Local energies of the spin-½ Heisenberg ladder with staggered dimerization

Each cell n ∈ ℤ has spins aₙ and bₙ of length ½ (ħ = 1), and

H = Σₙ [bₙ·aₙ₊₁ + 2 aₙ·bₙ₊₁ + 0.5 aₙ·bₙ].

Bound the ground-state energy per cell, e, by Barta's inequality with Jastrow functions.

Bounds are rounded outwards (lower ones down, upper ones and ⟨H⟩ up), but a fraction's decimal after ≈ is rounded to the nearest. Gaps come from the printed bounds.

Turning every aₙ by π about z leaves no positive off-diagonal element. The ground state is then nonnegative, so for any ψ > 0, e is an average of the local energy Hψ/ψ per cell over configurations, and at least its minimum. A pattern lists the sites in the order a₁, b₁, a₂, … and repeats.

For ψ = 1 the local energy is 0.875 on ↑↑, −2.625 on ↑↓, −0.875 on ↑↑↑↓, −2.125 on ↑↑↓↓ and −1.625 on ↑↑↑↓↓↓, and a search of all patterns finds nothing lower than −2.625.

For ψ = Πₙ u^(2 aᶻₙbᶻₙ) v^(2 bᶻₙaᶻₙ₊₁), lowering bᶻₙ and raising aᶻₙ₊₁ multiplies ψ by u^(−2aᶻₙ + 2bᶻₙ₊₁); lowering aᶻₙ and raising bᶻₙ₊₁, by u^(−2bᶻₙ + 2aᶻₙ₊₁) v^(−2bᶻₙ₋₁ + 2aᶻₙ₊₂); lowering aᶻₙ and raising bᶻₙ, by v^(−2bᶻₙ₋₁ + 2aᶻₙ₊₁) (with the values before the move).

pattern | local energy | at u = 9/10, v = 4/5
↑↑ | 0.875 | 0.8750
↑↓ | −0.875 − 0.25v² − 0.5u² − u²v² | −1.9584
↑↑↑↓ | −0.375 − 0.5v² | −0.6950
↑↑↓↓ | −0.625 − 0.5u⁻² − u⁻²v² | −2.0324
↑↑↑↓↓↓ | −25/24 − (1/3)u⁻²v⁻² − (1/6)u⁻² − (1/12)v⁻² | −2.0206
↑↑↑↓↓↓↓↑ | −0.25 − 1.125v⁻² | −2.0078

Each piece of the local energy depends on at most six consecutive spins, so a configuration is a path through overlapping words, and the lowest is a cycle. The table shows a few, including the lowest from a search of them all, the pattern ↑↑↓↓, so e ≥ −439/216 ≈ −2.0324.

For ψ = Πₙ u^(2 aᶻₙbᶻₙ) v^(2 aᶻₙbᶻₙ₊₁) w^(2 bᶻₙaᶻₙ₊₁), lowering bᶻₙ and raising aᶻₙ₊₁ multiplies ψ by u^(−2aᶻₙ + 2bᶻₙ₊₁) v^(−2aᶻₙ₋₁ + 2bᶻₙ₊₂); lowering aᶻₙ and raising bᶻₙ₊₁, by u^(−2bᶻₙ + 2aᶻₙ₊₁) w^(−2bᶻₙ₋₁ + 2aᶻₙ₊₂); lowering aᶻₙ and raising bᶻₙ, by v^(2aᶻₙ₋₁ − 2bᶻₙ₊₁) w^(−2bᶻₙ₋₁ + 2aᶻₙ₊₁).

pattern | local energy | at u = 13/14, v = 5/9, w = 6/7
↑↑ | 0.875 | 0.8750
↑↓ | −0.875 − 0.25v²w² − u²w² − 0.5u²v² | −1.69824
↑↑↑↓ | −0.125 − 0.5w² − 0.25v² | −0.5695
↑↑↓↓ | −0.625 − u⁻²w² − 0.5u⁻²v² | −1.6560
↑↑↓↑↓↓↑↓ | 0.25 − 0.5v⁻² − 0.125v⁻²w² | −1.6676
↑↑↓↓↓↑↓↑ | −0.5 − 0.25(u⁻²w⁻² + u²w⁻²) − 0.125(u⁻²v² + v² + u²v²) − 0.5w² | −1.6720

With words of eight spins, the search finds no cycle below the pattern ↑↓, so e ≥ −1.6983.

A matrix-product state of bond dimension 32 gives e ≤ −1.573. Each row below optimizes one factor for every product of z components of its type and of even degree. Distances count places in the order above. The factors printed above were simplified, so a row of the same type can do better. A gap is the distance to −1.573 as a fraction of |e| ≈ 1.573.

products | factors | e ≥ | gap | some lowest patterns | ⟨H⟩ in ψ | time
pairs, distance ≤ 1 | 2 | −1.995 | 27% | ↑↓, ↓↑, ↑↑↓↓ | −0.970 | 0.01 s
pairs, distance ≤ 2 | 4 | −1.966 | 25% | ↑↓, ↓↑, ↑↑↓↓ | −0.829 | 0.01 s
pairs, distance ≤ 3 | 6 | −1.675 | 6.5% | ↑↓, ↓↑, ↑↑↓↓ | −1.357 | 0.03 s
pairs, distance ≤ 4 | 8 | −1.664 | 5.8% | ↑↓, ↓↑, ↑↑↓↓ | −1.407 | 0.06 s
pairs, distance ≤ 5 | 10 | −1.644 | 4.5% | ↑↓, ↓↑, ↑↑↓↓ | −1.428 | 0.3 s
degree ≤ 4, distance ≤ 3 | 8 | −1.675 | 6.5% | ↑↓, ↓↑, ↑↑↓↓ | −1.360 | 0.03 s
degree ≤ 4, distance ≤ 4 | 16 | −1.659 | 5.5% | ↑↓, ↓↑, ↑↑↓↓ | −1.436 | 0.1 s

So local energies and that state give −1.644 ≤ e ≤ −1.573. The lower bound comes from the optimized factors of the row “pairs, distance ≤ 5”, by a separate certificate that is not printed. For comparison, locally translation-invariant density matrices on ten spins give e ≥ −1.591 (0.3 s), a gap of 0.018, which is 3.9 times narrower than the 0.071 of local energies. Altogether, with those density matrices, −1.591 ≤ e ≤ −1.573.